Counting the levels of FHe¹⁰⁺ under −3.125 at R = 1.2

An electron in ℝ³ has H = −½Δ − 9/r_A − 2/r_B in atomic units, with A and B fixed 1.2 apart. How many states, not counting spin, lie below E = −3.125?

Intervals for energies are rounded outwards (lower ends down, upper ends up). The percentage comes from the printed numbers.

The united atom, of charge 11, has n < 22/5 there, or 1 + 4 + 9 + 16 = 30 states. The classical phase space holds 26.8. None of this is a proof.

With ξ = (r_A+r_B)/1.2, η = (r_B−r_A)/1.2 and axial angular momentum ±m, 2r_Ar_B(H + 3.125) splits into
X = −∂(ξ²−1)∂ + m²/(ξ²−1) + 2.25(ξ²−1) − 13.2ξ and Y = −∂(1−η²)∂ + m²/(1−η²) + 2.25(1−η²) − 8.4η.
Its positive prefactor keeps the number of negative directions, so each pair of eigenvalues with αᵢ + βⱼ < 0 is one level under −3.125, whose united-atom name has l = j+m and n = i+l+1. On Laguerre and Legendre series X and Y are diagonal plus squares. Dropping all squares gives αᵢ ≥ 3(2i+m+1) − m²/4 − 28.16 and βⱼ ≥ l(l+1) − 8.4. Keeping the squares among the first N and L coefficients raises these floors, and setting the other coefficients to zero gives ceilings. That brackets the number of levels at each m:
N | L | m=0 | m=1 | m=2 | m=3 | m≥4 | states | time
0 | 0 | 0–25 | 0–17 | 0–9 | 0–5 | 0–1 | 0–89 | 1 ms
2 | 3 | 5–20 | 4–9 | 3–4 | 1 | 0 | 21–48 | 9 ms
3 | 5 | 9–12 | 6–7 | 3 | 1 | 0 | 29–34 | 10 ms
4 | 7 | 10–11 | 6 | 3 | 1 | 0 | 30–31 | 10 ms
5 | 9 | 10 | 6 | 3 | 1 | 0 | 30 | 20 ms

Here are the eigenvalues, each certified to a unit in its last place, and the last β with which each α has a negative sum. All of them grow with m, so the first empty m ends the list.
m = 0: α = −17.7, −12.0, −5.4, 3.7, 14.8, …; β = −4.0, 3.8, 8.7, 13.9, 21.6, …. −17.7 pairs up to 13.9 (1sσ to 4fσ); −12.0 pairs up to 8.7 (2sσ to 4dσ); −5.4 pairs up to 3.8 (3sσ, 4pσ); 3.7 pairs up to −4.0 (4sσ).
m = 1: α = −17.3, −10.0, −1.7, 8.6, …; β = 0.7, 7.6, 13.8, 21.6, …. −17.3 pairs up to 13.8 (2pπ to 4fπ); −10.0 pairs up to 7.6 (3pπ, 4dπ); −1.7 pairs up to 0.7 (4pπ).
m = 2: α = −16.5, −7.9, 1.8, …; β = 6.2, 13.5, 21.5, …. −16.5 pairs up to 13.5 (3dδ, 4fδ); −7.9 pairs up to 6.2 (4dδ).
m = 3: α = −15.4, −5.7, …; β = 13.0, 21.5, …. −15.4 pairs up to 13.0 (4fφ).
m = 4: α = −14.2, …; β = 21.4, …. No sum is negative.
That makes exactly 10 + 2×(6 + 3 + 1) = 30 states.

The last level in is 4sσ, in [−3.177, −3.176], and the first out is 5fσ, in [−2.666, −2.665]. Phase space was 11% too low.

At R = 2.4, X's last terms become 9(ξ²−1) − 26.4ξ, and Y's 9(1−η²) − 16.8η.
m = 0: α = −25.33, −17.00, −4.61, 10.81, …; β = −9.24, 4.57, 14.45, 19.39, 26.18, …. −25.33 pairs up to 19.39 (1sσ to 4fσ); −17.00 pairs up to 14.45 (2sσ to 4dσ); −4.61 pairs up to 4.57 (3sσ, 4pσ).
m = 1: α = −22.8, −11.8, 2.3, …; β = −1.4, 10.8, 19.1, 26.3, …. −22.8 pairs up to 19.1 (2pπ to 4fπ); −11.8 pairs up to 10.8 (3pπ, 4dπ).
m = 2: α = −19.780, −6.714, 8.969, …; β = 6.708, 17.659, 26.326, …. −19.780 pairs up to 17.659 (3dδ, 4fδ); −6.714 pairs up to 6.708 (4dδ).
m = 3: α = −16.4, −1.6, …; β = 15.5, 26.0, …. −16.4 pairs up to 15.5 (4fφ).
m = 4: α = −12.8, …; β = 25.2, …. No sum is negative.
That makes exactly 9 + 2×(5 + 3 + 1) = 27 states. From R = 1.2, the list loses 4pπ and 4sσ.

At R = 4.8, X's last terms become 36(ξ²−1) − 52.8ξ, and Y's 36(1−η²) − 33.6η.
m = 0: α = −44.8, −25.4, −1.5, 26.0, …; β = −19.9, 5.8, 27.5, 40.3, 43.8, 53.0, …. −44.8 pairs up to 43.8 (1sσ to 5gσ); −25.4 pairs up to 5.8 (2sσ, 3pσ); −1.5 pairs up to −19.9 (3sσ).
m = 1: α = −36.4, −14.4, 11.4, …; β = −6.1, 17.8, 36.9, …. −36.4 pairs up to 17.8 (2pπ, 3dπ); −14.4 pairs up to −6.1 (3pπ).
m = 2: α = −27.6, −3.5, …; β = 7.8, 29.8, …. −27.6 pairs up to 7.8 (3dδ).
m = 3: α = −18.6, …; β = 22.0, …. No sum is negative.
That makes exactly 8 + 2×(3 + 1) = 16 states. From R = 1.2, the list gains 5gσ but loses 4fφ, 4fδ, 4fπ, 4dδ, 4dπ, 4dσ, 4pπ, 4pσ and 4sσ.